Lehmann's bounds on two ¹A₁ levels of LiHeH₂⁵⁺ (75° rhombus, R = 1.25 bohr)

Two electrons move in the continuum around fixed nuclei: H(1), Li, H(2) and He go round a rhombus of side R, whose angle at H(1) is 75°, where R = 1.25. In atomic units Ĥ = h₁ + h₂ + 1/r₁₂, with h = −∇²/2 − 1/r_H(1) − 3/r_Li − 1/r_H(2) − 2/r_He. Energies omit the nuclear repulsion, 2·2/1.25 + 2·3/1.25 + 6/1.5219 + 1/1.9834 ≈ 12.447. The point group is C2v, with H(1) at (0, 0.99, −0.11), Li at (0, 0, 0.65), H(2) at (0, −0.99, −0.11) and He at (0, 0, −0.87). In the sector ¹A₁ (totally symmetric), the levels are E₀ ≤ E₁ ≤ …, with each multiplet counted once. Enclose the lowest few together.

Energy bounds are rounded outwards (lower ones and ρ down, upper ones up), and certified gaps are rounded up. The height above E₀ and its percentage come from the printed bounds.

The states of h below −1.85 are counted by the eigenvalues above 1 of its Birman–Schwinger kernel. Expanding that in 1540 Sturmians, with a bound on the rest, shows that eigenvalue number 14 is at most 0.969, so there are only 13: 6×a₁ + 3×b₂ + 3×b₁ + a₂. Gaussian orbitals |i⟩ approximate those, and 3×a₁ + b₂ + 2×b₁ more allow for correlation. Bounds on their residuals prove h ≥ Σ eᵢ|i⟩⟨i| − 1.85(1 − P), where P projects on all 19. These are the main ones used below, with their radius about the centre of charge, their mean inverse distance from each kind of centre (which shows where they sit) and their e:

orbital | √⟨r²⟩ | ⟨1/r_H(1)⟩ | ⟨1/r_Li⟩ | ⟨1/r_He⟩ | e
1a₁ | 0.810 | 0.85 | 2.86 | 0.74 | −7.513
2a₁ | 1.03 | 0.86 | 0.99 | 1.97 | −5.528
3a₁ | 1.4 | 0.96 | 0.93 | 1.08 | −3.396
4a₁ | 1.8 | 0.60 | 0.88 | 0.62 | −3.044
5a₁ | 2.1 | 0.58 | 0.66 | 0.66 | −2.470
6a₁ | 2.0 | 0.58 | 0.57 | 0.63 | −2.368

Without repulsion a configuration has its bare energy, the sum of its e. A state with an electron outside P is only known to lie above −7.513 − 1.85 = −9.363, a ceiling on every bound from these orbitals. Bazley's projection restores part of the repulsion: by Cauchy–Schwarz, 1/r₁₂ is at least the operator that is (Q r₁₂ Q)⁻¹ on a set Q of configurations and 0 elsewhere, so that replacement lowers every level.

Alone in Q, a configuration is lifted by 1/⟨r₁₂⟩, which is less than its true ⟨1/r₁₂⟩, while the others stay at their bare energies. The lowest few are:

sector | configuration | bare | ⟨r₁₂⟩ | bare + 1/⟨r₁₂⟩ | ⟨1/r₁₂⟩
¹A₁ | (1a₁)² | −7.513 − 7.513 = −15.026 | 0.7790 | −13.74 | 1.77
¹A₁ | 1a₁ 2a₁ | −7.513 − 5.528 = −13.041 | 1.328 | −12.29 | 1.03
¹A₁ | (2a₁)² | −5.528 − 5.528 = −11.056 | 1.104 | −10.15 | 1.26
¹A₁ | 1a₁ 3a₁ | −7.513 − 3.396 = −10.909 | 1.537 | −10.26 | 0.888
¹A₁ | 1a₁ 4a₁ | −7.513 − 3.044 = −10.557 | 1.581 | −9.92 | 0.897
¹A₁ | 1a₁ 5a₁ | −7.513 − 2.470 = −9.983 | 2.142 | −9.52 | 0.627
¹A₁ | 1a₁ 6a₁ | −7.513 − 2.368 = −9.881 | 2.072 | −9.40 | 0.582

That projection supplies a ρ ≤ Eₙ. Take the lowest n Ritz functions ψ of K correlated Gaussians, with upper bounds λ and residuals r = (Ĥ − λ)ψ. If their matrix of (Ĥ − x)(Ĥ − ρ) has k negative eigenvalues, then at least k levels lie between x and ρ, so Eₙ₋ₖ > x. That is Lehmann's bound. Even with half its kinetic energy, h is certified to stay above −13.1. So with T the electrons' kinetic energy and any s > 0, Ĥ + c ≥ (T + s)/2 for c = 26.2 + s/2. Dividing the product by Ĥ + c gives a weighted bound, in which (ρ + c)μ takes the place of ‖r‖² when x is near λ, for a certified μ ≥ 2⟨r|(T + s)⁻¹|r⟩. For comparison, "one by one" estimates the gap from applying that to single functions from the top down, each taking as its ρ the better of the result for the level above and Bazley's bound on it.

¹A₁ has 9·10/2 (a₁⊗a₁) + 4·5/2 (b₂⊗b₂) + 5·6/2 (b₁⊗b₁) + 1·2/2 (a₂⊗a₂) = 71 configurations. With Q made from the lowest orbitals:

orbitals | size of Q | E₀ ≥ | E₁ ≥ | E₂ ≥
1 | 1 | −13.743 | −13.041 | −11.056
2 | 3 | −13.708 | −12.213 | −10.909
3 | 4 | −13.703 | −12.212 | −10.909
4 | 5 | −13.700 | −12.212 | −10.909
6 | 12 | −13.665 | −12.179 | −10.228
9 | 21 | −13.654 | −12.159 | −10.226
13 | 34 | −13.651 | −12.157 | −10.224
16 | 53 | −13.609 | −12.139 | −10.192
19 | 71 | −13.563 | −12.101 | −10.181

Take n = 2, ρ = −10.181, s = 5 and c = 28.7. In brackets is each Ritz value's gap to its weighted lower bound, with both rounded outwards:

K | λ₀ | λ₁ | seconds
8 | −13.358 (0.860) | −11.918 (1.697) | 0.6
16 | −13.421 (0.255) | −11.987 (0.554) | 1.3
32 | −13.440 (0.054) | −12.011 (0.125) | 3.0
64 | −13.4437 (0.0081) | −12.016 (0.020) | 9.0
128 | −13.44422 (0.00093) | −12.0170 (0.0026) | 29
256 | −13.44428 (0.00013) | −12.01712 (0.00034) | 110

At K = 256, the certified gaps compare with the estimates from the matrix's diagonal alone:

level | ‖r‖²/(ρ − λ) | unweighted gap | μ(ρ + c)/(ρ − λ) | weighted gap | one by one
E₀ | 0.523/3.26328 ≈ 0.16 | 0.17 | 2.17×10⁻⁵·18.519/3.26328 ≈ 0.00012 | 0.00013 | 0.00025
E₁ | 0.657/1.83612 ≈ 0.36 | 0.36 | 3.30×10⁻⁵·18.519/1.83612 ≈ 0.00033 | 0.00034 | 0.00033

level | leading configurations (uncertified) | best enclosure | height above E₀
E₀ | (1a₁)² 92%, 1a₁ 2a₁ 6% | [−13.44441, −13.44428] | —
E₁ | 1a₁ 2a₁ 91%, (1a₁)² 5% | [−12.01746, −12.01712] | [1.42682, 1.42729] (±0.016%)